Ranking eight arrangements of HeH₃³⁺ at R = 1.5 bohr

Two electrons (three for doublets and quartets) move in the continuum around fixed charges Z = 2, 1, 1 and 1. In atomic units Ĥ is the sum of h = −∇²/2 − ΣZ/r for each electron and the Coulomb energies among the electrons and among the centres. With R = 1.5, the shapes are:
(a) H(2), H(3) and He are each a distance R from H(1), with H(2) and H(3) opposite and He at right angles to them (C2v, in the yz plane)
(b) He, H(2) and H(3) are each a distance R from H(1), with He and H(2) opposite and H(3) at right angles to them (Cs)
(c) H(1), H(2) and H(3) are each a distance R from He, with H(1) and H(2) opposite and H(3) at right angles to them (C2v, in the yz plane)
(d) H(1), H(2) and H(3) form an equilateral triangle of side R, and He is a distance R beyond H(3), on the line from the triangle's centre (C2v, in the yz plane)
(e) H(1), H(2) and He form an equilateral triangle of side R, and H(3) is a distance R beyond He, on the line from the triangle's centre (C2v, in the yz plane)
(f) He, H(1) and H(2) form an equilateral triangle of side R, and H(3) is a distance R beyond H(2), on the line from the triangle's centre (Cs)
(g) H(1), H(2) and H(3) form an equilateral triangle of side R, and He is a distance 2R beyond H(3), on the line from the triangle's centre (C2v, in the yz plane)
(h) H(1), H(2) and He form an equilateral triangle of side R, and H(3) is a distance 2R beyond He, on the line from the triangle's centre (C2v, in the yz plane)
How are their lowest singlets, triplets, doublets and quartets ordered?

Bounds are rounded outwards (lower ones down, upper ones up). Widths come from the printed bounds.

Each shape's own Coulomb energy, and certified bounds on its lowest one-electron levels, are:

shape | centres' energy | lower bounds on the levels of h
(a) | 2·1/1.5 + 2/1.5 + 2·2/2.121 + 1/3 ≈ 4.886 | 1a₁ −3.726, 2a₁ −2.665, 1b₂ −2.286
(b) | 2·1/1.5 + 2/1.5 + 1/2.121 + 2/2.121 + 2/3 ≈ 4.748 | 1a′ −3.585, 2a′ −2.740, 3a′ −2.110
(c) | 3·2/1.5 + 2·1/2.121 + 1/3 ≈ 5.276 | 1a₁ −4.023, 1b₂ −2.454, 2a₁ −2.368
(d) | 3·1/1.5 + 2/1.5 + 2·2/2.898 ≈ 4.714 | 1a₁ −3.464, 2a₁ −2.811, 1b₂ −1.921
(e) | 1/1.5 + 3·2/1.5 + 2·1/2.898 ≈ 5.357 | 1a₁ −4.026, 2a₁ −2.620, 1b₂ −2.174
(f) | 2·1/1.5 + 2·2/1.5 + 1/2.898 + 2/2.898 ≈ 5.035 | 1a′ −3.789, 2a′ −2.656, 3a′ −2.255
(g) | 3·1/1.5 + 2/3 + 2·2/4.364 ≈ 3.583 | 1a₁ −2.8028, 2a₁ −2.5723, 3a₁ −1.7660
(h) | 1/1.5 + 2·2/1.5 + 2/3 + 2·1/4.364 ≈ 4.458 | 1a₁ −3.729, 2a₁ −2.384, 1b₂ −2.025

The electrons' repulsion is positive, so filling those levels gives a lower bound, called bare. Bazley's bound restores part of the repulsion, by the Cauchy–Schwarz inequality 1/r₁₂ ≥ (Q r₁₂ Q)⁻¹ on a set Q of orbital pairs. Correlated Gaussians give the upper bound. If that lies below Bazley's bound ρ on the next level of the same symmetry (or a later one, if several are treated together), their residual, weighted by the inverse kinetic energy, gives a third lower bound (Temple and Lehmann). The lowest singlet has no node and so is totally symmetric, while for other spins the lower bounds are taken over every symmetry and Gaussians are tried in the likeliest. The leading configurations' weights are uncertified. Energies below include the centres' own, unrounded. Each enclosure's width is divided by the difference between the table's highest and lowest upper bounds, and braces group overlapping enclosures.

singlet | lowest found | bare | Bazley | best enclosure | width
(a) | ¹A₁ (1a₁)² 90% | −2.567 | −1.616 | [−1.5452170, −1.5451790] | 0.0065%
(b) | ¹A′ (1a′)² 86% | −2.423 | −1.523 | [−1.476119, −1.475904] | 0.037%
(c) | ¹A₁ (1a₁)² 94% | −2.770 | −1.712 | [−1.6544969, −1.6544787] | 0.0031%
(d) | ¹A₁ (1a₁)² 76% | −2.215 | −1.374 | [−1.3399004, −1.3398111] | 0.015%
(e) | ¹A₁ (1a₁)² 94% | −2.696 | −1.658 | [−1.5889204, −1.5888914] | 0.0050%
(f) | ¹A′ (1a′)² 92% | −2.543 | −1.579 | [−1.523588, −1.523453] | 0.023%
(g) | ¹A₁ 1a₁ 2a₁ 93% | −2.023 | −1.522 | [−1.5185066, −1.5184705] | 0.0062%
(h) | ¹A₁ (1a₁)² 93% | −3.000 | −1.987 | [−1.9209776, −1.9209642] | 0.0023%

So (h) < (c) < (e) < (a) < (f) < (g) < (b) < (d), with (h) the lowest of these by at least 0.2664673. Of 28 comparisons with the upper bounds, the bare bounds settle 0, Bazley's 24 and the best 28. Without the centres' energy the order is (e) < (c) < (f) < (a) < (h) < (b) < (d) < (g).

triplet | lowest found | bare | Bazley | best enclosure | width
(a) | ³A₁ 1a₁ 2a₁ 98% | −1.506 | −0.951 | [−0.9216167, −0.9215683] | 0.0053%
(b) | ³A′ 1a′ 2a′ 98% | −1.578 | −1.070 | [−1.054900, −1.054640] | 0.029%
(c) | ³B₂ 1a₁ 1b₂ 98% | −1.201 | −0.614 | [−0.6042050, −0.6041662] | 0.0043%
(d) | ³A₁ 1a₁ 2a₁ 98% | −1.562 | −1.104 | [−1.0957403, −1.0957023] | 0.0042%
(e) | ³A₁ 1a₁ 2a₁ 98% | −1.290 | −0.703 | [−0.687574, −0.687458] | 0.013%
(f) | ³A′ 1a′ 2a′ 97% | −1.410 | −0.866 | [−0.856041, −0.855520] | 0.057%
(g) | ³A₁ 1a₁ 2a₁ over 99% | −1.792 | −1.518 | [−1.5147654, −1.5147506] | 0.0016%
(h) | ³A₁ 1a₁ 2a₁ 98% | −1.655 | −1.068 | [−1.0527765, −1.0526864] | 0.0099%

So (g) < (d) < (b) < (h) < (a) < (f) < (e) < (c), with (g) the lowest of these by at least 0.4190103. Of 28 comparisons with the upper bounds, the bare bounds settle 4, Bazley's 27 and the best 28. Without the centres' energy the order is (e) < (f) < (c) < (d) < (a) < (b) < (h) < (g).

doublet | lowest found | bare | Bazley | best enclosure | width
(a) | ²A₁ | −5.232 | −3.077 | [−3.0170, −2.9668] | 37%
(c) | ²B₂ | −5.224 | −2.997 | [−2.9510, −2.9258] | 18%
(d) | ²A₁ | −5.026 | −3.128 | [−3.0616, −3.0460] | 11%
(e) | ²A₁ | −5.316 | −3.076 | [−3.0010, −2.9797] | 16%
(h) | ²A₁ | −5.384 | −3.156 | [−3.156, −3.063] | 68%

No doublet was sought for (b), (f) or (g). For the others (h) < (d) < {(a), (e)} < (c), with (h) the lowest of these by at least 0.0014. Of 10 comparisons with the upper bounds, the bare bounds settle 0, Bazley's 2 and the best 9. Without the centres' energy the order is (e) < (c) < (a) < (d) < (h).

quartet | lowest found | bare | Bazley | best enclosure | width
(a) | ⁴B₂ | −3.792 | −2.289 | [−2.2645, −2.2486] | 3.6%
(c) | ⁴B₂ | −3.569 | −1.939 | [−1.939, −1.9166] | 5.0%
(d) | ⁴B₂ | −3.483 | −2.146 | [−2.1307, −2.1198] | 2.4%
(e) | ⁴B₂ | −3.464 | −1.844 | [−1.823, −1.8030] | 4.5%
(h) | ⁴A₁ | −3.680 | −2.129 | [−2.129, −2.1064] | 5.1%

No quartet was sought for (b), (f) or (g). For the others (a) < {(d), (h)} < (c) < (e), with (a) the lowest of these by at least 0.1179. Of 10 comparisons with the upper bounds, the bare bounds settle 0, Bazley's 9 and the best 9. Without the centres' energy the order is (c) < (e) < (a) < (d) < (h).